Weighted clusters for the spin-1/2 XXZ model in a field on the diamond-decorated honeycomb lattice, J = (1, 1), Δ = 2, h = 1.5

Spins 1/2 sit on the infinite honeycomb lattice with every bond replaced by a bonded pair of sites, each joined to both its ends. Its 2D cell has eight sites (A1, A2, B1 to B6), and B3(−1,0) is B3 shifted by (−1,0) cells. Each cell's 15 bonds form two symmetry classes:
class 1, J₁ = 1: A1–B1, A1–B2, A1–B3(−1,0), A1–B4(−1,0), A1–B5, A1–B6, A2–B1, A2–B2, A2–B3, A2–B4, A2–B5(0,1), A2–B6(0,1) (making a connected net)
class 2, J₂ = 1: B1–B2, B3–B4, B5–B6 (making dimers)
H = Σ J (SˣᵢSˣⱼ + SʸᵢSʸⱼ + Δ SᶻᵢSᶻⱼ) − h Σ Sᶻᵢ counts each bond once, with Δ = 2, h = 1.5 and ħ = 1. Bound the ground-state energy per site, e.

Bounds are rounded outwards (lower ones down, upper ones up), and the levels in the term-by-term sum down. Gaps and percentages come from the printed numbers.

Let t₁, t₂ be the means of ⟨SˣSˣ + SʸSʸ⟩ over each class, z₁, z₂ those of ⟨SᶻSᶻ⟩ over each class and m(A), m(B) those of ⟨Sᶻ⟩ over each letter's sites. Then e = 1.5 t₁ + 0.375 t₂ + 3z₁ + 0.75 z₂ − 0.375 m(A) − 1.125 m(B). Let each bond take the field 0.25 |J| from an A site and 0.5 |J| from a B site. One bond splits by its total Sᶻ, with levels −0.5 ± √0.265625, 0.125, 0.875 in class 1; −1, 0, 0, 1 in class 2. Term by term, e ≥ −(3/2) × 1.0154 − (3/8) × 1 = −1.8981.

Any state bounds e from above. These repeat a unit along the given cell vectors, perhaps with commuting or disjoint gates on top, so that interval arithmetic can evaluate them on the infinite lattice.
optimized unit | repeated by | e ≤
eight unentangled spins | (1,0) (0,1) | −0.9375 + 10⁻⁶
eight spins with 15 commuting gates exp(−iθSᶻSᶻ), one a bond, in local axes | (1,0) (0,1) | −1.0012
one 16-site cluster | (1,0) (1,−2) | −0.9872
one 14-site and one 10-site cluster joined by three 4-site and one 3-site gate | (1,1) (1,−2) | −1.0019

For Anderson's cluster bound, spread one cell's total couplings, 12 for t₁, 3 for t₂, 24 for z₁, 6 for z₂, −3 for m(A) and −9 for m(B), over the matching terms in a cluster, to make an operator W. Averaged over its symmetry copies, ⟨W⟩ = 8e in the ground state, so e ≥ λ/8 for its lowest eigenvalue λ. The weights can be tuned, and other terms added with weights that cancel over equivalent places, since neither changes that average. These are six of 33 clusters tried with tuned weights, each the best trade-off of bound and simplicity in its size range, except V, picked as a weaker contrast:
I, A1 with four of its six neighbours: A1, B5, B3(−1,0), B6, B4(−1,0)
II, A1 with its six neighbours: A1, B1, B2, B5, B6, B3(−1,0), B4(−1,0)
III, a triangle with four of its five neighbours and two further sites: A2, B1, B2, B3, B4, B5(0,1), B6(0,1), A1(1,0), A1(0,1)
IV, A1 with its six neighbours and three further sites: A1, B1, B2, B5, B6, B3(−1,0), B4(−1,0), A2, A2(−1,0), A2(0,−1)
V, B1 with its three neighbours and eight further sites: B1, B2, A1, A2, B3, B5, B3(−1,0), B5(0,1), A1(1,0), A1(0,1), A2(−1,0), A2(0,−1)
VI, a triangle with its five neighbours and six further sites: A2, B1, B2, A1, B3, B4, B5(0,1), B6(0,1), A1(1,0), A1(0,1), B1(1,0), B1(0,1), B2(1,0), B2(0,1)

The table has certified lower bounds on e, with the number of free weights in brackets. The gap is from a row's best bound to the best trial state's energy, relative to that energy's magnitude, 1.0019.
cluster | sites | bonds by class | equal weights | tuned weights | added pair terms | added three-site terms | gap | seconds
I | 5 | 4+2 | −1.0691 | none free | none free | none free | 6.7% | <0.1
II | 7 | 6+3 | −1.0239 | none free | none free | none free | 2.2% | 0.2
III | 9 | 10+3 | −1.0478 | −1.0053 (8) | −1.0041 (14) | −1.0041 (59) | 0.22% | 2
IV | 10 | 12+3 | −1.0467 | −1.0040 (3) | none free | −1.0040 (7) | 0.21% | 0.7
V | 12 | 12+1 | −1.1597 | −1.0278 (9) | −1.0234 (21) | −1.0227 (95) | 2.1% | 23
VI | 14 | 16+5 | −1.0398 | −1.0040 (16) | −1.0040 (34) | not run | 0.21% | 14
On IV, tuned weights close 95% of the gap from −1.0467, added pair terms none and added three-site terms none. The 10 sites of IV beat the 12 of V by 0.0187.

Number the sites of IV from 1 to 10. Each row's terms share its weight evenly.
for | terms | equal weight | mean in a ground state of that W | tuned weight
t₁ | 1–2, 1–3, 1–4, 1–5, 1–6, 1–7 | 6 | −0.084 | 10.8
t₁ | 2–8, 3–8, 4–10, 5–10, 6–9, 7–9 | 6 | −0.197 | 1.2
t₂ | 2–3, 4–5, 6–7 | 3 | 0.048 | 3
z₁ | 1–2, 1–3, 1–4, 1–5, 1–6, 1–7 | 12 | −0.213 | 13.6
z₁ | 2–8, 3–8, 4–10, 5–10, 6–9, 7–9 | 12 | −0.226 | 10.4
z₂ | 2–3, 4–5, 6–7 | 6 | 0.203 | 6
m(A) | 1 | −0.75 | −0.455 | 2.1
m(A) | 8, 9, 10 | −2.25 | −0.415 | −5.1
m(B) | 2, 3, 4, 5, 6, 7 | −9 | 0.450 | −9
Equal weights let t₁ be −0.197 on 2–8 but −0.084 on the equivalent 1–2. Tuning gives these two terms the weights 0.20 and 1.8, and both means become −0.087 in a mixture of the tuned W's lowest states. For total Sᶻ = −1, 0, 1, 2, 3, W's lowest levels are −3.8190, −5.9523, −8.0329, −8.0238, −8.0057, and no other sector goes below the least of them. With these rounded weights, interval Cholesky factorization proves W ≥ −8.0329, so e ≥ −1.0042. The table's −1.0040 comes from a separate certificate, with the weights tuned to seven decimals.

The best lower bound is the table's entry for IV with tuned weights, whose certificate isn't printed. So −1.0040 ≤ e ≤ −1.0019. Diagonalizing 16 sites with periods (1,0) (1,−2) gives an uncertified −1.0048, which the lower bound rules out for the infinite lattice.

Retuning cluster IV, without added terms, at other values of h gives these bounds, beside some of its uncertified means:
h | e ≥ | m(A) | m(B)
0 | −0.6296 | −0.004 | 0.004
0.5 | −0.7542 | −0.45 | 0.48
1 | −0.8791 | −0.45 | 0.48
2 | −1.1290 | −0.45 | 0.48
2.5 | −1.2540 | −0.45 | 0.48
3.5 | −1.5040 | −0.45 | 0.48
Used as a trial state at another h, the original ground state has energy e + (−0.25 m(A) − 0.75 m(B))(h − 1.5), which can't be below that row's bound. Since e ≤ −1.0019, h = 3.5 gives 0.25 m(A) + 0.75 m(B) ≤ (−1.5040 + 1.0019)/(−2) ≤ 0.252 and h = 0 gives 0.25 m(A) + 0.75 m(B) ≥ (−0.6296 + 1.0019)/1.5 ≥ 0.248.